Rydberg blockade on a king's graph with vacancies (14 atoms), at detuning Δ = 1

14 atoms sit on a square grid of spacing 1 (dots are empty):
  1  2  3  4
  5  6  7  .
  8  9 10 11
  . 12 13 14
A radius of 1.6 blockades 34 pairs. No such pair may be doubly excited. In units of half the Rabi frequency, H = −Σ σˣᵢ − Δk on the allowed configurations, where k counts excited atoms and Δ = 1. Bound the lowest energy E₀.

Bounds, including those on Hψ/ψ, ⟨k⟩ and the cliques' levels, are rounded outwards (lower ones down, upper ones up). Widths come from the printed bounds.

Keeping the blockade only inside the cliques {1,2,5,6}, {3,4,7}, {8,9,12}, {10,11,13,14} enlarges the space, which can only lower the energy. Each clique is then a superatom whose drive grows as √size, with lowest level −(1 + √(1 + 4×4))/2 > −2.562 and −(1 + √(1 + 4×3))/2 > −2.303, so E₀ ≥ −2×2.562 − 2×2.303 = −9.73.

Off-diagonal elements are ≤ 0, so E₀ ≥ min Hψ/ψ for any ψ > 0 (Barta). The N(k) configurations with k excitations leave at most F(k) atoms free to be excited. Take ψ = 0.69ᵏ. Then Hψ/ψ (last column) is lowest for an excited set that leaves the most free:
k | N | such a set | its free atoms | F | −k/0.69 − k − 0.69F ≥
0 | 1 | {} | {1…14} | 14 | −9.66
1 | 14 | {4} | {1,2,5,6,8…14} | 11 | −10.04
2 | 57 | {1,3} | {8…14} | 7 | −9.73
3 | 81 | {1,3,8} | {10,11,13,14} | 4 | −10.11
4 | 34 | {1,3,8,10} | {} | 0 | −9.8
So this ψ gives E₀ ≥ −10.11. From above, ψ = 0.75ᵏ weights the rows by N×0.5625ᵏ ≈ 1, 7.88, 18.0, 14.4, 3.40. The unrounded weights give ⟨k⟩ ≥ 2.253, so E₀ ≤ −(1 + 2/0.75)⟨k⟩ ≤ −8.26.

Now let ψ be any function of k. Barta gives E₀ ≥ −9.92 if every ratio r(k) = ψ(k+1)/ψ(k) has F(k)r(k) ≤ 9.92 − k − k/r(k−1). Rounding each down:
  r(0) = 9.92/14 → 0.708
  r(1) = (9.92 − 1 − 1/0.708)/11 → 0.682
  r(2) = (9.92 − 2 − 2/0.682)/7 → 0.712
  r(3) = (9.92 − 3 − 3/0.712)/4 → 0.676
and finally 9.92 − 4 − 4/0.676 ≈ 0.0028 ≥ 0. This is a tridiagonal eigenproblem with squared off-diagonals (k+1)F(k) = 14, 22, 21, 16. Rayleigh's upper bound replaces F(k) by its mean (k+1)N(k+1)/N(k), giving 14, 2²×57/14 ≈ 16.3, 3²×81/57 ≈ 12.8, 4²×34/81 ≈ 6.72.

Or each excited atom brings its own factor:
atoms | neighbours | factor | true occupation ≈
4 | 4: {3,7} | 0.85 | 0.43
1 | 1: {2,5,6} | 0.78 | 0.38
14 | 14: {10,11,13} | 0.72 | 0.29
3 | 3: {2,4,6,7} | 0.7 | 0.16
8 | 8: {5,6,9,12} | 0.81 | 0.26
11 | 11: {7,10,13,14} | 0.72 | 0.21
12 | 12: {8,9,10,13} | 0.81 | 0.24
2 | 2: {1,3,5,6,7} | 0.66 | 0.13
5 | 5: {1,2,6,8,9} | 0.61 | 0.07
13 | 13: {9,10,11,12,14} | 0.57 | 0.07
7 | 7: {2,3,4,6,9,10,11} | 0.7 | 0.05
9 | 9: {5,6,7,8,10,12,13} | 0.63 | 0.09
10 | 10: {6,7,9,11,12,13,14} | 0.57 | 0.05
6 | 6: {1,2,3,5,7,8,9,10} | 0.53 | 0.03
Of the 187 configurations, none is worse than the first of these three:
  {1,7,8,13} excited, none free: −4 − 1/0.78 − 1/0.7 − 1/0.81 − 1/0.57 ≥ −9.700
  {1,3,8,13} excited, none free: −4 − 1/0.78 − 1/0.7 − 1/0.81 − 1/0.57 ≥ −9.700
  {1,3,8,10} excited, none free: −4 − 1/0.78 − 1/0.7 − 1/0.81 − 1/0.57 ≥ −9.700
So E₀ ≥ −9.700, against −10.11 with one factor.

Barta's and Rayleigh's bounds, each optimized separately, with parameters counted after symmetry and widths relative to the 4.6484 that driving provably gains below −4:
  ψ(k), from the two tridiagonal eigenvalues (4 parameters): [−9.9167, −8.3079], 35%
  a factor per excited atom (14 parameters): [−9.6776, −8.5924], 23%
  × a function of k (17 parameters): [−9.3494, −8.5995], 16%
  × a factor per free atom (28 parameters): [−8.8347, −8.6447], 4.1%
  × pair factors at distance 2 in the blockade graph (58 parameters, 0.1 s): [−8.7704, −8.6461], 2.7%
  eigenvector (all 187 configurations): [−8.6485, −8.6484]

Eigenvectors also give E₀ ≥ −8.0552 at Δ = 0.75 and −9.2832 at 1.25. By concavity in Δ, the ground state's ⟨k⟩ lies between 4(8.6484 − 8.0552) = 2.3728 and 4(9.2832 − 8.6484) = 2.5392.